Replacing the long-range repulsion in a 10-dot piece of the triangular lattice by a short-range lower bound

The dots, with one orbital each, lie on a triangular grid:

 1   2   3   4   5   6
   7   8       9  10

The 15 nearest-neighbour bonds are 1–2–3–4–5–6, 7–8, 9–10, 1–7, 2–7, 2–8, 3–8, 4–9, 5–9, 5–10 and 6–10. The Hamiltonian is H = −t Σ hᵢⱼ + U Σ nᵢ↑nᵢ↓ + Σ Vᵢⱼnᵢnⱼ, where hᵢⱼ = Σσ (c†ᵢσ cⱼσ + h.c.) hops along a bond. Here t = 1 and U = 8, so energies are in units of t. The last sum has each pair of dots once. At r spacings apart, Vᵢⱼ is 2/r rounded to 0.01.

E₀ is the lowest energy of this finite extended Hubbard model with four electrons. How much of the repulsion can a short-range model keep, while staying below it as an operator?

Bounds are rounded outwards (lower ones down, upper ones up), and the uniform repulsion W is rounded down. Errors come from the printed numbers.

Up to one-body terms the repulsion is ½Σᵢⱼ Vᵢⱼnᵢnⱼ, with Vᵢᵢ = U. Its rows for inequivalent dots are:
dot 1: 8.00, 2.00, 1.00, 0.67, 0.50, 0.40, 2.00, 1.15, 0.55, 0.44
dot 2: 2.00, 8.00, 2.00, 1.00, 0.67, 0.50, 2.00, 2.00, 0.76, 0.55
dot 3: 1.00, 2.00, 8.00, 2.00, 1.00, 0.67, 1.15, 2.00, 1.15, 0.76
dot 7: 2.00, 2.00, 1.15, 0.76, 0.55, 0.44, 8.00, 2.00, 0.67, 0.50
dot 8: 1.15, 2.00, 2.00, 1.15, 0.76, 0.55, 2.00, 8.00, 1.00, 0.67

Put xᵢ = nᵢ − ρᵢ, with ρ = (0.41, 0.48, 0.26, 0.26, 0.48, 0.41, 0.46, 0.39, 0.39, 0.46) rounded from the symmetry-averaged density of H's numerical ground state, so that Σxᵢ = 0; all eigenvalues below are on such neutral vectors. If V − W is positive semidefinite on them, dropping ½x·(V − W)x can only lower the energy. This is Onsager's argument, and it leaves the repulsion W and a one-body potential. The simpler model's ground state, tried in the full H, also gives an upper bound. A uniform on-site W can be as large as V's least eigenvalue, 5.267, whose charge pattern is (0.03, −0.31, 0.55, −0.55, 0.31, −0.03, 0.21, −0.23, 0.23, −0.21). With W = 5.26, the dropped term's mean in H's numerical ground state is spread over V's eigenvectors as follows.

eigenvalue v | ⟨x²⟩ along it | ½(v − 5.26)⟨x²⟩
5.267 | 0.3137 | 0.001
5.525 | 0.3906 | 0.052
5.556 | 0.3856 | 0.057
5.713 | 0.3643 | 0.083
6.199 | 0.3284 | 0.154
6.583 | 0.3076 | 0.203
6.883 | 0.2643 | 0.214
8.064 | 0.2103 | 0.295
11.556 | 0.0254 | 0.080

A small semidefinite program then chooses, for each of three ranges, a W that is positive semidefinite on neutral vectors and makes that mean nearly least, and V − W ⪰ 0 is checked exactly after rounding. The table has one entry of each symmetry class where some W isn't 0.

dot or pair | V | W on-site | W up to one bond | W up to two bonds
1 | 8.00 | 5.65 | 7.13 | 7.59
2 | 8.00 | 5.52 | 6.44 | 7.32
3 | 8.00 | 5.03 | 6.41 | 6.93
7 | 8.00 | 5.55 | 6.90 | 7.48
8 | 8.00 | 5.36 | 6.21 | 6.99
1–2 | 2.00 | 0 | 0.86 | 1.50
1–7 | 2.00 | 0 | 1.05 | 1.56
2–3 | 2.00 | 0 | 0.55 | 1.16
2–7 | 2.00 | 0 | 0.75 | 1.45
2–8 | 2.00 | 0 | 0.41 | 1.24
3–4 | 2.00 | 0 | 0.69 | 0.94
3–8 | 2.00 | 0 | 0.42 | 0.99
7–8 | 2.00 | 0 | 0.66 | 1.33
1–3 | 1.00 | 0 | 0 | 0.33
1–8 | 1.15 | 0 | 0 | 0.60
2–4 | 1.00 | 0 | 0 | 0.16
3–7 | 1.15 | 0 | 0 | 0.39
3–9 | 1.15 | 0 | 0 | 0.14

Each interacting model's energy is certified by Cholesky factorization in every spin sector, in about 0.5 s. The best determinant found, which breaks spin symmetry with |n↑ − n↓| up to 0.36, gives −2.899, which is 1.080 above the last row's upper bound. Errors are measured from that bound, as shares of this correlation energy.

W | largest eigenvalue of V − W | dropped term's mean in H's state | Σ⟨nᵢ↑nᵢ↓⟩ in the simpler model | E₀ ≥ | E₀ ≤ | lower bound's error
none (Hartree) | 11.56 | 7.952 | 0.41 | −12.801 | −2.346 | 817%
uniform on-site | 6.30 | 1.139 | 0.14 | −5.174 | −3.915 | 111%
on-site | 6.05 | 0.899 | 0.14 | −4.939 | −3.906 | 89%
up to one bond | 2.95 | 0.141 | 0.13 | −4.126 | −3.975 | 14%
up to two bonds | 0.36 | 0.073 | 0.13 | −4.054 | −3.979 | 6.9%
all of V | 0.00 | 0.000 | 0.12 | −3.980 | −3.979 | –

Cutting V off in the fluctuations x, while keeping the one-body potential, isn't safe. Taking U alone or U and the bonds' Vᵢⱼ as W leaves least eigenvalues of −2.73 and −2.69 in V − W, and gives energies of about −1.633 and −3.825, both above E₀.